Is Seidl's plan optimal for five electrons with a softened Coulomb repulsion?

On a continuous line, the unit cells from x = 0 to 8 have constant densities ρ = A 0.15, B 0.45, C 0.95, D 0.95, E 0.95, F 0.95, G 0.45, H 0.15. Pairs at distance d repel with w = 1/√(d² + 9). V is the least mean repulsion of any plan, a joint distribution of the 5 positions with density ρ.

Bounds on V are rounded outwards (lower ones down, upper ones up), and percentages come from the printed numbers. Numbers after “at least” are rounded down, and those after “within” up, as is the constant κ.

With ∫xρ = 20 and ∫x²ρ ≈ 94.47, the mean d² of a pair is at most (1/2)(94.47 − 400/5) ≈ 7.24, which would need a fixed centre of mass. As w is falling and convex in d², V ≥ 2.481.

The running totals of ρ are 0.15, 0.6, 1.55, 2.5, 3.45, 4.4, 4.85, 5. Seidl's plan puts particles where they reach t, t + 1, t + 2, t + 3 and t + 4, for t uniform in (0, 1), moving linearly through
t | positions | repulsion, at the unrounded positions
0 | 0, 2.42, 3.47, 4.53, 5.58 | 2.538
0.15 | 1, 2.58, 3.63, 4.68, 5.74 | 2.653
0.4 | 1.56, 2.84, 3.89, 4.95, 6 | 2.695
0.45 | 1.67, 2.89, 3.95, 5, 6.11 | 2.696
0.5 | 1.78, 2.95, 4, 5.05, 6.22 | 2.696
0.55 | 1.89, 3, 4.05, 5.11, 6.33 | 2.696
0.6 | 2, 3.05, 4.11, 5.16, 6.44 | 2.695
0.85 | 2.26, 3.32, 4.37, 5.42, 7 | 2.653
1 | 2.42, 3.47, 4.53, 5.58, 8 | 2.538
Integrating over t gives V ≤ 2.65467. The plan would be optimal if w were convex in d, but w is concave below d ≈ 2.12. The tangent at d = 3.82 stays under w down to 0, and using it on that stretch makes w convex and gives V ≥ 2.56441. The two differ because neighbours come within 1.06.

A plan on cell centres becomes a continuous one, with the same distances, when all particles slide together across their cells. This one gives V ≤ 2.657:
probability | cells | d | repulsion, rounded
0.15 | ADDFF | 3, 3, 5, 5, 0, 2, 2, 2, 2, 0 | 2.590
0.1 | BCEEG | 1, 3, 3, 5, 2, 2, 4, 0, 2, 2 | 2.602
0.05 | BCEFF | 1, 3, 4, 4, 2, 3, 3, 1, 1, 0 | 2.666
0.2 | BDDFF | 2, 2, 4, 4, 0, 2, 2, 2, 2, 0 | 2.731
0.1 | BDDFG | 2, 2, 4, 5, 0, 2, 3, 2, 3, 1 | 2.602
0.05 | CCDFG | 0, 1, 3, 4, 1, 3, 4, 2, 3, 1 | 2.666
0.2 | CCEEG | 0, 2, 2, 4, 2, 2, 4, 0, 2, 2 | 2.731
0.15 | CCEEH | 0, 2, 2, 5, 2, 2, 5, 0, 3, 3 | 2.590

For a lower bound, take any plan and round each coordinate up or down at random, independently and without bias, to a mesh of spacing h. That adds a variance of h²/6 on average, so if w″ ≤ κ the repulsion rises by at most κh²/6 for each pair, or 5κh²/3 in all. Here w″ peaks at d² = 13.5, and κ = 0.0075 suffices. Whatever the plan, each cell's weight goes equally to its ends, giving node occupations m. So for any potential u on the nodes, the rounded plan costs at least the mesh bound, Σmu + min(repulsion − Σu), minimized over all their configurations. For h = 1, with an optimal u rounded:
x = 0, 1, 2, 3, 4, 5, 6, 7, 8: m = 0.075, 0.3, 0.7, 0.95, 0.95, 0.95, 0.7, 0.3, 0.075; u = 0, 0.128, 0.273, 0.372, 0.4, 0.372, 0.273, 0.128, 0
Rounded down, Σmu is 1.5458 and the minimum is 1.0782, with particles at 2, 2, 4, 5 and 6.

Finer meshes, with upper bounds from sliding plans across cells of side h (the best of which stands for V in gap/V), give
h | nodes | mesh bound | 5κh²/3, rounded up | V ≥ | V ≤ | gap/V | time
1 | 9 | 2.624 | 0.013 | 2.611 | 2.657 | 1.7% | 0.02 s
1/2 | 17 | 2.6381 | 0.0032 | 2.6349 | 2.6463 | 0.43% | 0.05 s
1/4 | 33 | 2.64146 | 0.00079 | 2.64067 | 2.64347 | 0.11% | 0.8 s
1/8 | 65 | 2.64233 | 0.00020 | 2.64213 | 2.64284 | 0.027% | 15 s

In the finest mesh plan, particles can coincide, and the centre of mass has variance 0.037, against 0.18 in Seidl's. A particle's mean distance to its nearest neighbour, by its cell, is (uncertified)
cell | A | B | C | D | E | F | G | H
Seidl's plan | 2.00 | 1.32 | 1.05 | 1.05 | 1.05 | 1.05 | 1.32 | 2.00
mesh plan | 2.82 | 1.60 | 0.51 | 0.50 | 0.50 | 0.51 | 1.60 | 2.82

The best of these bounds are 2.64213 ≤ V ≤ 2.64284, so Seidl's plan is too high by at least 0.44%. Changing the range in w = 1/√(d² + s), and taking the better of the mesh h = 1/8 and the bounds from Seidl's plan:
s | V ≥ | V ≤ | Seidl's plan | which is
1 | 4.5966 | 4.6009 | 4.6009 | within 0.094%, but not proved optimal
4 | 3.4056 | 3.4073 | 3.4163 | too high by at least 0.26%
25 | 1.7922 | 1.7925 | 1.7989 | too high by at least 0.35%
81 | 1.06734 | 1.06741 | 1.06947 | too high by at least 0.19%